Casimir inequalities for the spin-(½, 3/2, 1) Heisenberg triangular tube

Each cell n ∈ ℤ has spins aₙ, bₙ and cₙ of lengths ½, 3/2 and 1 (ħ = 1), and

H = Σₙ [aₙ·aₙ₊₁ + bₙ·bₙ₊₁ + cₙ·cₙ₊₁ + 2 (aₙ·bₙ + bₙ·cₙ + aₙ·cₙ)].

Bound the ground-state energy per cell, e, in exact rationals by adding angular momenta.

Bounds and percentage ranges are rounded outwards (lower ends down, upper ends up). The gap and percentages come from the printed bounds.

Averaged over n, let x = ⟨aₙ·aₙ₊₁⟩, y = ⟨bₙ·bₙ₊₁⟩, z = ⟨cₙ·cₙ₊₁⟩, u = ⟨aₙ·bₙ⟩, v = ⟨bₙ·cₙ⟩ and w = ⟨aₙ·cₙ⟩, so that e = x + y + z + 2u + 2v + 2w. A block here is two groups of spins, with one coupling inside each and one between them. The pairs in a group of total length A add up to [A(A + 1) − Σs(s + 1)]/2, and groups of lengths A ≥ B have a scalar product in [−B(A + 1), AB]. A block's lowest level, averaged over its images under the lattice's symmetries, is a linear inequality on the means, and a linear program combines these.

Single bonds give x ≥ −3/4, y ≥ −15/4, z ≥ −2, u ≥ −5/4, v ≥ −5/2 and w ≥ −1, so e ≥ −3/4 − 15/4 − 2 − 5/2 − 5 − 2 = −16.

Blocks of three spins:
- a₂·(a₁ + a₃) ≥ −½×(1 + 1), so x ≥ −1/2 (the last optimum had −3/4).
- a₁·(b₁ + a₂) ≥ −½×(2 + 1), so x + u ≥ −3/2 (was −2).
- b₂·(b₁ + b₃) ≥ −3/2×(3 + 1), so y ≥ −3 (was −15/4).
- c₂·(c₁ + b₂) ≥ −1×(5/2 + 1), so z + v ≥ −7/2 (was −9/2).
- With b₁ + c₁ of length ½, 3/2 or 5/2, 3 a₁·(b₁ + c₁) + b₁·c₁ is at least −9/4 − 5/2 = −19/4, −15/4 − 1 = −19/4 or −21/4 + 3/2 = −15/4, so 3u + v + 3w ≥ −19/4 (was −37/4).
- With a₁ + c₁ of length ½ or 3/2, 3 b₁·(a₁ + c₁) + 5 a₁·c₁ is at least −15/4 − 5 = −35/4 or −45/4 + 5/2 = −35/4, so 3u + 3v + 5w ≥ −35/4 (was −65/4).
Then e = (1/2)x + (1/2)(x + u) + y + (z + v) + (1/4)(3u + v + 3w) + (1/4)(3u + 3v + 5w) ≥ −1/4 − 3/4 − 3 − 7/2 − 19/16 − 35/16 = −87/8 = −10.875. An optimal point is x = −1/2, y = −3, z = −11/8, u = −1, v = −17/8, w = 1/8.

Blocks of four spins:
- a₂·(a₁ + b₂ + a₃) ≥ −½×(5/2 + 1), so 2x + u ≥ −7/4 (was −2).
- b₂·(b₁ + c₂ + b₃) ≥ −3/2×(4 + 1), so 2y + v ≥ −15/2 (was −65/8).
- c₂·(c₁ + b₂ + c₃) ≥ −1×(7/2 + 1), so 2z + v ≥ −9/2 (was −39/8).
Then e = (1/2)(2x + u) + (1/2)(2y + v) + (1/2)(2z + v) + (1/4)(3u + v + 3w) + (1/4)(3u + 3v + 5w) ≥ −7/8 − 15/4 − 9/4 − 19/16 − 35/16 = −41/4 = −10.25. An optimal point is x = −1/2, y = −23/8, z = −11/8, u = −3/4, v = −7/4, w = −1/4. Such blocks of five or six gain nothing in x, y, z, u, v and w alone.

Bring in the uncoupled p = ⟨aₙ·bₙ₊₁ + bₙ·aₙ₊₁⟩/2 and q = ⟨bₙ·cₙ₊₁ + cₙ·bₙ₊₁⟩/2, which must cancel in the end:
- With a₁ + c₁ + b₂ of length 0, 1, 2 or 3, 2 b₁·(a₁ + c₁ + b₂) + a₁·c₁ + a₁·b₂ + c₁·b₂ is at least 0 − 13/4 = −13/4, −5 − 9/4 = −29/4, −9 − 1/4 = −37/4 or −12 + 11/4 = −37/4, so 2y + 2u + 2v + w + p + q ≥ −37/4.
- With a₂ + b₂ + c₂ of length 0, 1, 2 or 3, (b₁ + b₃)·(a₂ + b₂ + c₂) + 4 (a₂·b₂ + a₂·c₂ + b₂·c₂) is at least 0 − 13 = −13, −4 − 9 = −13, −8 − 1 = −9 or −12 + 11 = −1, so y + 2u + 2v + 2w + p + q ≥ −13/2.
- With a₁ + c₁ of length ½ or 3/2, −b₂·(a₁ + c₁) + a₁·c₁ is at least −3/4 − 1 = −7/4 or −9/4 + 1/2 = −7/4, so w − p − q ≥ −7/4.
Then e = (1/2)(2x + u) + (1/4)(2y + 2u + 2v + w + p + q) + (1/2)(y + 2u + 2v + 2w + p + q) + (1/2)(2z + v) + (3/4)(w − p − q) ≥ −7/8 − 37/16 − 13/4 − 9/4 − 21/16 = −10. An optimal point is x = −1/4, y = −9/4, z = −1, u = −5/4, v = −5/2, w = 1/2, p = 3/4, q = 3/2.

All two-group blocks of up to six among seven consecutive spins (ordered a₁, b₁, c₁, a₂, …), with 15 unknowns, stay at −10. The uncoupled p and q were picked with hindsight, by trying subsets of the means in this program's certificate.

From above, take products of blocks in which two groups at full length are coupled to their least total spin. The projection theorem gives the moments, and a bond between blocks has their product. Periods of 1, 2 and 3 cells were searched.
- Single spins, repeated every two cells: point a₁, c₁, b₂ up and b₁, a₂, c₂ down. Then x = −1/4, y = −9/4, z = −1, u = −3/4, v = −3/2 and w = 1/2, so e ≤ −7.
- Pairs, repeated every two cells: couple b₁ with a₁ to total spin 1, pointing up, so that ⟨a₁·b₁⟩ = −5/4, ⟨bᶻ₁⟩ = 5/4 and ⟨aᶻ₁⟩ = −1/4; likewise b₂ with a₂, pointing down; point c₂ up and c₁ down. Then x = −1/16, y = −25/16, z = −1, u = −5/4, v = −5/4 and w = 1/4, so e ≤ −57/8 = −7.125.
- Up to four spins, repeated every two cells: couple b₁ + a₂ (spin 2) with a₁ to total spin 3/2, pointing up, so that ⟨a₁·b₁⟩ = −9/8, ⟨a₁·a₂⟩ = −3/8, ⟨bᶻ₁⟩ = 27/20, ⟨aᶻ₂⟩ = 9/20 and ⟨aᶻ₁⟩ = −3/10; couple c₁ + b₂ (spin 5/2) with c₂ to total spin 3/2, pointing down, so that ⟨c₁·c₂⟩ = −7/5, ⟨b₂·c₂⟩ = −21/10, ⟨cᶻ₁⟩ = −21/25, ⟨bᶻ₂⟩ = −63/50 and ⟨cᶻ₂⟩ = 3/5. Then x = (−3/8 − 27/200)/2 = −51/200, y = −1701/1000, z = (−7/5 − 63/125)/2 = −119/125, u = (−9/8 − 567/1000)/2 = −423/500, v = (−567/500 − 21/10)/2 = −1617/1000 and w = (63/250 + 27/100)/2 = 261/1000, so e ≤ −914/125 = −7.312.

Numerically, locally translation-invariant density matrices on 8 spins certify e ≥ −9.235 (3 s for the best cluster tried), and a matrix-product state of bond dimension 32 certifies e ≤ −8.841 (2 s). The gap between the rational bounds −10 and −914/125 is 2.69, about 30% of |e| ≈ 8.841. By the numerical bounds, the rational lower bound's own error is 28 to 44% of that gap.

The matrix-product state has x = −0.317, y = −2.246, z = −1.091, u = −0.997, v = −2.007, w = 0.410, p = 0.604 and q = 1.284 (uncertified). Its excess over −10, which includes its own error, is the sum of each inequality's slack times its multiplier:

inequality | slack | multiplier | product
2x + u ≥ −7/4 | 0.119 | 1/2 | 0.060
2y + 2u + 2v + w + p + q ≥ −37/4 | 1.048 | 1/4 | 0.262
y + 2u + 2v + 2w + p + q ≥ −13/2 | 0.954 | 1/2 | 0.477
2z + v ≥ −9/2 | 0.311 | 1/2 | 0.156
w − p − q ≥ −7/4 | 0.272 | 3/4 | 0.204

These products, from the rounded means, add up to 1.159.

With coupling J on the u, v and w bonds, e = x + y + z + Ju + Jv + Jw. Keep to coupled pairs. Other blocks then matter too:
- c₂·(c₁ + c₃) ≥ −1×(2 + 1), so z ≥ −3/2.
- b₂·(b₁ + a₂ + c₂ + b₃) ≥ −3/2×(9/2 + 1), so 2y + u + v ≥ −33/4.

J | optimal x, y, z, u, v, w | e ≥
0 to 3/2 | −1/2, −3, −3/2, −7/12, −3/2, −1/2 | −5 − (31/12)J
3/2 to 5/2 | −1/2, −23/8, −11/8, −3/4, −7/4, −1/4 | −19/4 − (11/4)J
5/2 to 4 | −1/4, −9/4, −1, −5/4, −5/2, 1/2 | −7/2 − (13/4)J